Rydberg blockade on an 18-site fragment of the body-centred cubic lattice, at detuning Δ = 2

Among 18 atoms, the blockaded pairs are 1–2, 1–3, 2–4, 2–5, 3–5, 3–6, 4–7, 4–9, 5–7, 5–8, 5–9, 5–10, 6–8, 6–10, 7–11, 7–12, 8–12, 9–13, 10–13, 10–14, 11–15, 11–16, 12–15, 12–16, 13–17, 13–18, 14–17, 14–18. No such pair may be doubly excited. In units of half the Rabi frequency, H = −Σ σˣᵢ − Δk on the allowed configurations, where k counts excited atoms and Δ = 2. Bound the lowest energy E₀.

Bounds, including those on Hψ/ψ, ⟨k⟩ and the cliques' levels, are rounded outwards (lower ones down, upper ones up). Widths come from the printed bounds.

Keeping the blockade only inside the cliques {1,2}, {3,6}, {4,7}, {5,9}, {8}, {10,13}, {11,16}, {12,15}, {14,17}, {18} enlarges the space, which can only lower the energy. Each clique is then a superatom whose drive grows as √size, with lowest level −(2 + √(4 + 4×2))/2 > −2.733 and −(2 + √(4 + 4×1))/2 > −2.415, so E₀ ≥ −8×2.733 − 2×2.415 = −26.694.

Off-diagonal elements are ≤ 0, so E₀ ≥ min Hψ/ψ for any ψ > 0 (Barta). The N(k) configurations with k excitations leave at most F(k) atoms free to be excited. Take ψ = 1.48ᵏ. Then Hψ/ψ (last column) is lowest for an excited set that leaves the most free:
k | N | such a set | its free atoms | F | −k/1.48 − 2k − 1.48F ≥
0 | 1 | {} | {1…18} | 18 | −26.64
1 | 18 | {1} | {4…18} | 15 | −24.88
2 | 125 | {15,16} | {1…10,13,14,17,18} | 14 | −26.08
3 | 436 | {1,15,16} | {4…10,13,14,17,18} | 11 | −24.31
4 | 837 | {15,16,17,18} | {1…10} | 10 | −25.51
5 | 926 | {1,15,16,17,18} | {4…10} | 7 | −23.74
6 | 612 | {2,3,7,8,15,16} | {9,10,13,14,17,18} | 6 | −24.94
7 | 250 | {2,3,7,8,9,15,16} | {10,14,17,18} | 4 | −24.65
8 | 65 | {7,8,9,10,15,16,17,18} | {1,2,3} | 3 | −25.85
9 | 11 | {2,3,7,8,9,10,15,16,17} | {18} | 1 | −25.57
10 | 1 | {2,3,7,8,9,10,15,16,17,18} | {} | 0 | −26.76
So this ψ gives E₀ ≥ −26.76. From above, ψ = 3.2ᵏ weights the rows by N×10.24ᵏ, mostly k = 6 (1.9%), k = 7 (7.8%), k = 8 (20.7%), k = 9 (35.9%) and k = 10 (33.4%). The unrounded weights give ⟨k⟩ ≥ 8.903, so E₀ ≤ −(2 + 2/3.2)⟨k⟩ ≤ −23.37.

Now let ψ be any function of k. Barta gives E₀ ≥ −25.38 if every ratio r(k) = ψ(k+1)/ψ(k) has F(k)r(k) ≤ 25.38 − 2k − k/r(k−1). Rounding each down:
  r(0) = 25.38/18 → 1.41
  r(1) = (25.38 − 2 − 1/1.41)/15 → 1.5113
  r(2) = (25.38 − 4 − 2/1.5113)/14 → 1.4326
  r(3) = (25.38 − 6 − 3/1.4326)/11 → 1.5714
  r(4) = (25.38 − 8 − 4/1.5714)/10 → 1.4834
  r(5) = (25.38 − 10 − 5/1.4834)/7 → 1.7156
  r(6) = (25.38 − 12 − 6/1.7156)/6 → 1.6471
  r(7) = (25.38 − 14 − 7/1.6471)/4 → 1.7825
  r(8) = (25.38 − 16 − 8/1.7825)/3 → 1.6306
  r(9) = (25.38 − 18 − 9/1.6306)/1 → 1.8605
and finally 25.38 − 20 − 10/1.8605 ≈ 0.0051 ≥ 0. This is a tridiagonal eigenproblem with squared off-diagonals (k+1)F(k) = 18, 30, 42, 44, 50, 42, 42, 32, 27, 10. Rayleigh's upper bound replaces F(k) by its mean (k+1)N(k+1)/N(k), giving 18, 2²×125/18 ≈ 27.8, 3²×436/125 ≈ 31.4, 4²×837/436 ≈ 30.7, 5²×926/837 ≈ 27.7, 6²×612/926 ≈ 23.8, 7²×250/612 ≈ 20.0, 8²×65/250 ≈ 16.6, 9²×11/65 ≈ 13.7, 10²×1/11 ≈ 9.09.

Or each excited atom brings its own factor:
atoms | neighbours | factor | true occupation ≈
1 | 1: {2,3} | 0.85 | 0.003
15, 16, 17, 18 | 15: {11,12} | 1.86 | 0.85
2, 3 | 2: {1,4,5} | 1.86 | 0.85
4, 6 | 4: {2,7,9} | 0.85 | 0.0001
8, 9 | 8: {5,6,12} | 1.86 | 0.85
11, 14 | 11: {7,15,16} | 0.85 | 0.0001
7, 10 | 7: {4,5,11,12} | 1.86 | 0.85
12, 13 | 12: {7,8,15,16} | 0.85 | <0.0001
5 | 5: {2,3,7,8,9,10} | 0.85 | <0.0001
Of the 3282 configurations, none is worse than the first of these three:
  {1,4,5,6,11,12,13,14} excited, none free: −16 − 8/0.85 ≥ −25.412
  none excited, all free: −8×0.85 − 10×1.86 ≥ −25.400
  {2,3,7,8,9,10,15,16,17,18} excited, none free: −20 − 10/1.86 ≥ −25.377
So E₀ ≥ −25.412, against −26.76 with one factor.

Barta's and Rayleigh's bounds, each optimized separately, with parameters counted after symmetry and widths relative to the 4.153 that driving provably gains below −20:
  ψ(k), from the two tridiagonal eigenvalues (10 parameters): [−25.3795, −23.3839], 48%
  a factor per excited atom (9 parameters): [−25.3859, −24.1525], 30%
  × a function of k (18 parameters): [−24.5627, −24.1526], 9.9%
  × a factor per free atom (27 parameters, 0.5 s): [−24.1606, −24.1530], 0.18%
  × second-neighbour pair factors (46 parameters, 0.8 s): [−24.1547, −24.1530], 0.041%
  eigenvector (all 3282 configurations): [−24.1531, −24.1530]

Elsewhere ψ(k) gives [−3.96, −3.73] at Δ = −4, [−12.44, −9.97] at Δ = 0 and [−200.51, −200.45] at Δ = 20. For large Δ the ends approach −10Δ − 10/Δ and −10Δ − 9.09/Δ.